Density-matrix bounds for boryldiazomethane (H₂BCHNN) as it twists about B–C, (6e, 6o)

The model geometry is planar Cs, with these bond lengths in Å: N1–N2 1.12; C–N2 1.32; B–C 1.51; C–H1 1.08; B–H2 1.20; B–H3 1.20. Angles: N1–N2–C 180°, N2–C–B 119°, H1–C–B 128°, H2–B–C 119°, H3–B–C 120°. Dihedral: N2–C–B–H2 180°. From there the two halves turn rigidly about B–C, until the dihedral N2–C–B–H2 is θ = 180°, 160°, 140°, 125°, 110°, 100° and 90°. At each point H is the Coulomb Hamiltonian of 6 electrons in the 6 natural orbitals of a singlet CASSCF/cc-pVDZ solution, with 11 inner orbitals kept full. This finite model is defined by its integrals in double precision, and its lower bounds say nothing about the continuum.

Orbitals at 180° (main atomic weights):
1: σ(B–C); C 2p 33%, B 2p 32%, C 2s 23%
2: σ(C–H1); H1 1s 42%, C 2p 41%
3: π(C–N2, B–C); C 2p 64%, N1 2p 17%
4: π*(N–N, C–N, B–C); C 2p 29%, N2 2p 25%, N1 2p 16%, non-valence 19%
5: σ*(C–H1); H1 1s 49%, C 2s 22%
6: σ*(B–C); C 2p 25%, B 2p 25%, B 2s 21%, non-valence 13%

E(θ) is H's lowest singlet eigenvalue, in millihartree (mEh) from −173.142 hartree. The correlation energy will mean its depth below the restricted Hartree–Fock solution of H that is reached from Φ, the closed-shell determinant of these orbitals with most weight in that state. How do the lower bounds hold up along this path, and do MP2 or coupled cluster fall below them?

Energy bounds are rounded outwards (lower ones down, upper ones up), and MP2, CCSD and CCSD(T) energies towards E. The bounds' gaps, and the percentages that follow, come from the printed numbers.

⟨H⟩ is linear in the one- and two-electron density matrices (the moments), so its minimum under conditions that every state obeys is a lower bound, here certified in interval arithmetic. The minimizing moments are called the optimum. With annihilators a, occupations n = a†a and their total N, ⟨B†B⟩ ≥ 0 for any linear combination B of monomials aa (D), a†a† (Q) or a†a (G). For aaa (T1) or a†aa (T2), the three-electron terms cancel in ⟨B†B + BB†⟩ ≥ 0. The moments are spin-invariant, and obey the sum rules ⟨X(N − 6)⟩ = ⟨XS_z⟩ = 0 for X = 1 or a†a.

Full CI gives the trial state Ψ, which is numerically exact, so the gaps below are the lower bounds' own slack.
θ | natural occupations | weight of Φ | correlation energy | E ≤
180° | 1.98 1.98 1.97 0.03 0.02 0.01 | 0.97 | 57.8 | −58.038
160° | 1.99 1.98 1.96 0.04 0.02 0.01 | 0.97 | 58.3 | −54.184
140° | 1.99 1.98 1.95 0.05 0.02 0.01 | 0.96 | 60.6 | −44.040
125° | 1.99 1.98 1.93 0.07 0.02 0.01 | 0.95 | 63.1 | −34.615
110° | 1.99 1.98 1.92 0.08 0.02 0.01 | 0.95 | 65.5 | −26.075
100° | 1.99 1.98 1.92 0.08 0.02 0.01 | 0.94 | 66.7 | −22.288
90° | 1.99 1.98 1.92 0.08 0.02 0.01 | 0.94 | 67.2 | −20.919

Lower bounds, with each gap as a share of the correlation energy:
θ | DQ | DQG | DQG+T1 | DQG+T1+T2
180° | −265 (358%) | −61.78 (6.5%) | −58.801 (1.3%) | −58.172 (0.23%)
160° | −258 (350%) | −58.03 (6.6%) | −54.957 (1.3%) | −54.315 (0.22%)
140° | −235.6 (316%) | −48.25 (6.9%) | −44.835 (1.3%) | −44.158 (0.19%)
125° | −215.7 (287%) | −39.03 (7.0%) | −35.404 (1.3%) | −34.721 (0.17%)
110° | −203.4 (271%) | −30.67 (7.0%) | −26.873 (1.2%) | −26.178 (0.16%)
100° | −198.6 (264%) | −26.97 (7.0%) | −23.094 (1.2%) | −22.391 (0.15%)
90° | −196.8 (262%) | −25.63 (7.0%) | −21.727 (1.2%) | −21.021 (0.15%)
mean seconds | 0.05 | 0.1 | 0.2 | 1.2

Next is the DQG optimum, uncertified. An eigenvalue is the least value of a condition's mean square over B with coefficients of norm 1 (– if above −10⁻⁵).
θ | DQG gap | largest difference from Ψ's occupations | T1 eigenvalue | T2 eigenvalue | gap closed by T1
180° | 3.742 | 0.0040 | −0.0035 | −0.0055 | 80%
160° | 3.846 | 0.0043 | −0.0034 | −0.0056 | 80%
140° | 4.21 | 0.0052 | −0.0032 | −0.0054 | 81%
125° | 4.415 | 0.0055 | −0.0029 | −0.0050 | 82%
110° | 4.595 | 0.0057 | −0.0030 | −0.0049 | 83%
100° | 4.682 | 0.0058 | −0.0030 | −0.0049 | 83%
90° | 4.711 | 0.0059 | −0.0030 | −0.0049 | 83%

At 180°, Ψ has the leading weights |222000⟩ 0.967, |220200⟩ 0.012, |202020⟩ 0.0060 (digits are occupations of that point's natural orbitals, in order). The DQG optimum violates T1, for example on orbitals 1 [σ(B–C)], 2 [σ(C–H1)], 3 [π(C–N2, B–C)] and 4 [π*(N–N, C–N, B–C)]. Take B₁ = a₄↑a₃↑a₂↑ and B₂ = a₄↑a₃↑a₁↑ (braces are anticommutators).
rounded mean of | Ψ | DQG
{B₁†, B₁} = n₂↑n₃↑n₄↑ + (1−n₂↑)(1−n₃↑)(1−n₄↑) = 1 − n₂↑ − n₃↑ − n₄↑ + n₂↑n₃↑ + n₂↑n₄↑ + n₃↑n₄↑ | 0.0006 | −0.0001
{B₂†, B₂} = n₁↑n₃↑n₄↑ + (1−n₁↑)(1−n₃↑)(1−n₄↑) | 0.0004 | −0.0002
{B₁†, B₂} = [n₃↑n₄↑ − (1−n₃↑)(1−n₄↑)]a†₂↑a₁↑ = −(1 − n₃↑ − n₄↑)a†₂↑a₁↑ | 0.0003 | 0.0009
The last column's −0.0002 for B₂ is already impossible, and the cross term makes it worse. For B = B₁ − B₂, ⟨B†B + BB†⟩ = −0.0001 − 0.0002 − 2×0.0009 = −0.0021, against 0.0004 in Ψ. Alone, this 2×2 block gives E ≥ −61.67, closing 2.9% of the gap.

That optimum also violates T2, for example on orbitals 1 [σ(B–C)], 2 [σ(C–H1)] and 6 [σ*(B–C)]. Take B₁ = a†₂↓a₆↑a₂↑ and B₂ = a†₂↓a₆↑a₁↑.
rounded mean of | Ψ | DQG
{B₁†, B₁} = n₂↑(1−n₂↓)n₆↑ + (1−n₂↑)n₂↓(1−n₆↑) = n₂↓ − n₂↑n₂↓ + n₂↑n₆↑ − n₂↓n₆↑ | 0.0024 | 0.0015
{B₂†, B₂} = n₁↑(1−n₂↓)n₆↑ + (1−n₁↑)n₂↓(1−n₆↑) | 0.0015 | 0.0004
{B₁†, B₂} = [(1−n₂↓)n₆↑ − n₂↓(1−n₆↑)]a†₂↑a₁↑ = −(n₂↓ − n₆↑)a†₂↑a₁↑ | −0.0016 | −0.0018
In the last column the cross term's size exceeds the Cauchy–Schwarz limit √(0.0015×0.0004) = 0.0008. For B = B₁ + B₂, ⟨B†B + BB†⟩ = 0.0015 + 0.0004 − 2×0.0018 = −0.0017, against 0.0007 in Ψ. Alone, this 2×2 block gives E ≥ −61.73, closing 1.3% of the gap.

At 90°, where the DQG gap is largest in mEh, Ψ has the leading weights |222000⟩ 0.944, |220200⟩ 0.037, |202020⟩ 0.0059. The DQG optimum violates T1, for example on orbitals 1 [σ(B–C)], 2 [σ(C–H1)], 3 [mixed] and 4 [π*(N1–N2, C–N2)]. Take B₁ = a₄↑a₃↑a₂↑ and B₂ = a₄↑a₃↑a₁↑.
rounded mean of | Ψ | DQG
{B₁†, B₁} = n₂↑n₃↑n₄↑ + (1−n₂↑)(1−n₃↑)(1−n₄↑) = 1 − n₂↑ − n₃↑ − n₄↑ + n₂↑n₃↑ + n₂↑n₄↑ + n₃↑n₄↑ | 0.0005 | 0.0000
{B₂†, B₂} = n₁↑n₃↑n₄↑ + (1−n₁↑)(1−n₃↑)(1−n₄↑) | 0.0005 | −0.0002
{B₁†, B₂} = [n₃↑n₄↑ − (1−n₃↑)(1−n₄↑)]a†₂↑a₁↑ = −(1 − n₃↑ − n₄↑)a†₂↑a₁↑ | 0.0004 | 0.0011
The last column's −0.0002 for B₂ is already impossible, and the cross term makes it worse. For B = B₁ − B₂, ⟨B†B + BB†⟩ = 0.0000 − 0.0002 − 2×0.0011 = −0.0024, against 0.0002 in Ψ. Alone, this 2×2 block gives E ≥ −25.37, closing 5.5% of the gap.

That optimum also violates T2, for example on orbitals 1 [σ(B–C)], 2 [σ(C–H1)] and 6 [σ*(B–C)]. Take B₁ = a†₂↓a₆↑a₂↑ and B₂ = a†₂↓a₆↑a₁↑.
rounded mean of | Ψ | DQG
{B₁†, B₁} = n₂↑(1−n₂↓)n₆↑ + (1−n₂↑)n₂↓(1−n₆↑) = n₂↓ − n₂↑n₂↓ + n₂↑n₆↑ − n₂↓n₆↑ | 0.0022 | 0.0012
{B₂†, B₂} = n₁↑(1−n₂↓)n₆↑ + (1−n₁↑)n₂↓(1−n₆↑) | 0.0016 | 0.0007
{B₁†, B₂} = [(1−n₂↓)n₆↑ − n₂↓(1−n₆↑)]a†₂↑a₁↑ = −(n₂↓ − n₆↑)a†₂↑a₁↑ | −0.0015 | −0.0019
In the last column the cross term's size exceeds the Cauchy–Schwarz limit √(0.0012×0.0007) = 0.0009. For B = B₁ + B₂, ⟨B†B + BB†⟩ = 0.0012 + 0.0007 − 2×0.0019 = −0.0019, against 0.0008 in Ψ. Alone, this 2×2 block gives E ≥ −25.55, closing 1.7% of the gap.

MP2, CCSD (iterated from the CISD amplitudes) and CCSD(T) are floating-point values for the same H, on the restricted Hartree–Fock solution that Φ relaxes to.
θ | HOMO–LUMO gap (hartree) | MP2 | CCSD | CCSD(T)
180° | 0.77 | −47.2 | −57.78 | −57.899
160° | 0.74 | −43.1 | −53.93 | −54.044
140° | 0.66 | −31.4 | −43.83 | −43.899
125° | 0.61 | −20.0 | −34.420 | −34.476
110° | 0.60 | −10.0 | −25.878 | −25.934
100° | 0.59 | −5.6 | −22.091 | −22.146
90° | 0.59 | −4.0 | −20.722 | −20.776
All the values shown lie above the upper bounds, and so above E.

One point's lower bound and another's upper bound enclose E(90°) − E(180°), which the trial energies put at 37.119.
conditions | at least | at most | width over that
DQG | −25.63 − (−58.038) = 32.408 | −20.919 − (−61.78) = 40.861 | 23%
DQG+T1 | −21.727 − (−58.038) = 36.311 | −20.919 − (−58.801) = 37.882 | 4.2%
DQG+T1+T2 | −21.021 − (−58.038) = 37.017 | −20.919 − (−58.172) = 37.253 | 0.64%
DQG proves that 180° is the lowest of these points in this orbital space, whereas DQ cannot rule out 160°, 140°, 125°, 110°, 100° or 90°.